Barta bounds for the even (2,0) level of charges 1 and 1 in a plane at R = 12

An electron in ℝ² has H = −½Δ − 1/r_A − 1/r_B in atomic units, with A and B fixed 12 apart. With ξ = (r_A+r_B)/12 and η = (r_B−r_A)/12, the even (2,0) state is f(ξ)g(η), where f has 2 nodes and g has no node. We enclose its energy E without any integral.

Bounds are rounded outwards (lower ones down, upper ones up). Gaps come from the printed bounds.

For E = −(1/72)p², 2r_Ar_B(H−E) acts on fg as the sum of
X = −(ξ²−1)∂² − ξ∂ + p²(ξ²−1) − 24ξ and Y = −(1−η²)∂² + η∂ + p²(1−η²).
X's third eigenvalue α and Y's lowest β grow with p and cancel at this level, so α + β ≥ 0 at some p proves E ≥ −(1/72)p². Barta's inequality, applied between the nodes, keeps them within the ranges of Xf/f and Yg/g for trial functions with the right numbers of nodes. These ratios have poles unless Xf and Yg vanish at the nodes.

From below, take p = 3.1055, t = (ξ−1)/(ξ+1) in [0,1), and f = (ξ+1)^(3.3642) e^(−3.1055ξ)h(t). Then Xf/f has the term (6.211×3.8642 − 24)ξ ≥ 0.0005462, and the rest is −22.5771 − 9.6357t − [t(1−t)²h″ + (0.5 − 7.6936t − 5.2284t²)h′]/h. Put h = (t−0.02832)(t−0.21799)exp(∫v dt) with v = ℓ + (t−0.02832)(t−0.21799)(0.0004), where ℓ ≈ 0.0754 − 0.0037t has the least degree that makes Xf vanish at 0.02832 and 0.21799. That makes the rest
−2.6658 − 0.0211t + 0.0362t² − 0.0001t³ + 0.0004t⁴ − (8×10⁻⁵)t⁵ + (3×10⁻⁶)t⁶ − (2×10⁻⁷)t⁷,
whose turning and end values are −2.6658 at t = 0, −2.6689 at 0.29 and −2.6505 at 1. Adding the ξ term's 0.0005462, α ≥ −2.669.
Put g = exp(∫v dη) with v = 3.9242η − 1.2505η³. Then Yg/g = 9.6441 − 9.6441η² − (1−η²)(3.9242 + 11.6478η² − 9.8144η⁴ + 1.5638η⁶) + η(3.9242η − 1.2505η³)
= 5.7199 − 13.4436η² + 20.2118η⁴ − 11.3782η⁶ + 1.5638η⁸,
whose turning and end values are 5.7199 at η = 0, 2.6736 at ±0.79, 2.7256 at ±0.93 and 2.6737 at ±1. So β ≥ 2.673, α + β ≥ 0.004, and E ≥ −(1/72)(3.1055)² ≥ −0.13395. Here and below, coefficients are shown rounded, but each step and value uses the exact ones.

From above, take p = 3.06, and f = (ξ+1)^(3.421) e^(−3.06ξ)h(t). Then Xf/f has the term (6.12×3.921 − 24)ξ ≤ −0.00348, and the rest is −22.647 − 9.993t − [t(1−t)²h″ + (0.5 − 7.398t − 5.342t²)h′]/h. Put h = (t−0.0292)(t−0.2228)exp(∫v dt) with v = ℓ + (t−0.0292)(t−0.2228)(0.001), where ℓ ≈ 0.089 − 0.013t has the least degree that makes Xf vanish at 0.0292 and 0.2228. That makes the rest
−3.324 + 0.065t − 0.085t² + 0.002t³ + 0.002t⁴ − 0.0004t⁵ + (3×10⁻⁵)t⁶ − (1×10⁻⁶)t⁷,
whose turning and end values are −3.324 at t = 0, −3.311 at 0.39 and −3.340 at 1. Adding the ξ term's −0.00348, α ≤ −3.31.
Put g = exp(∫v dη) with v = 6.19η − 3.241η³. Then Yg/g = 9.364 − 9.364η² − (1−η²)(6.19 + 28.593η² − 40.124η⁴ + 10.504η⁶) + η(6.19η − 3.241η³)
= 3.174 − 25.577η² + 65.476η⁴ − 50.628η⁶ + 10.504η⁸,
whose turning and end values are 3.174 at η = 0, 0.099 at ±0.53, 3.174 at ±0.95 and 2.949 at ±1. So β ≤ 3.18, α + β ≤ −0.13, and E ≤ −(1/72)(3.06)² ≤ −0.1300.

At p = 3.1055, α's floor −2.669 becomes −14.80 with the node 0.02832 at 0.01832, −168.23 with the node 0.02832 at 0.03832, −56.36 with the node 0.21799 at 0.20799, −4.71 with the node 0.21799 at 0.22799 and −2.669 without the coefficient 0.0004. At p = 3.1055, β's floor 2.673 becomes −1.26 without the coefficient 3.9242 and 0.91 without the coefficient −1.2505. Without (ξ+1)^(3.3642), Xf/f would fall like −20.8945ξ and give no bound.

Tuning p, the nodes and the polynomials in the two exponents, of the listed degrees in t and η, gives these bounds on E. It starts from a fit to the finite-difference results below. The slack is how far the floors lie under α and β at the true p.
degrees | lower | upper | gap/(−E) | slack under α, β | time
2, 0 | −0.151 | −0.106 | 34% | 0.0002, 3 | 0.1 s
2, 2 | −0.136 | −0.123 | 9.8% | 0.0002, 0.4 | 0.1 s
3, 4 | −0.1340 | −0.1308 | 2.4% | <10⁻⁶, 0.1 | 0.1 s
3, 6 | −0.13352 | −0.13263 | 0.67% | <10⁻⁶, 0.04 | 0.1 s
4, 8 | −0.13338 | −0.13308 | 0.23% | <10⁻⁶, 0.02 | 0.1 s
5, 12 | −0.133297 | −0.133256 | 0.031% | <10⁻⁶, 0.003 | 0.2 s
6, 16 | −0.1332808 | −0.1332751 | 0.0043% | <10⁻⁶, 0.0005 | 0.2 s

Finite differences, uncertified, give E ≈ −0.133278 and α = −β ≈ −2.778, with f vanishing at t ≈ 0.028 and 0.219. At degree 4, the best Yg/g touches its floor at ±0.79 (weight 0.45) and ±1.00 (weight 0.55), the weights being the Lagrange multipliers of the search for the highest floor. As a distribution these have ⟨η²⟩ = 0.83, against the true 0.83.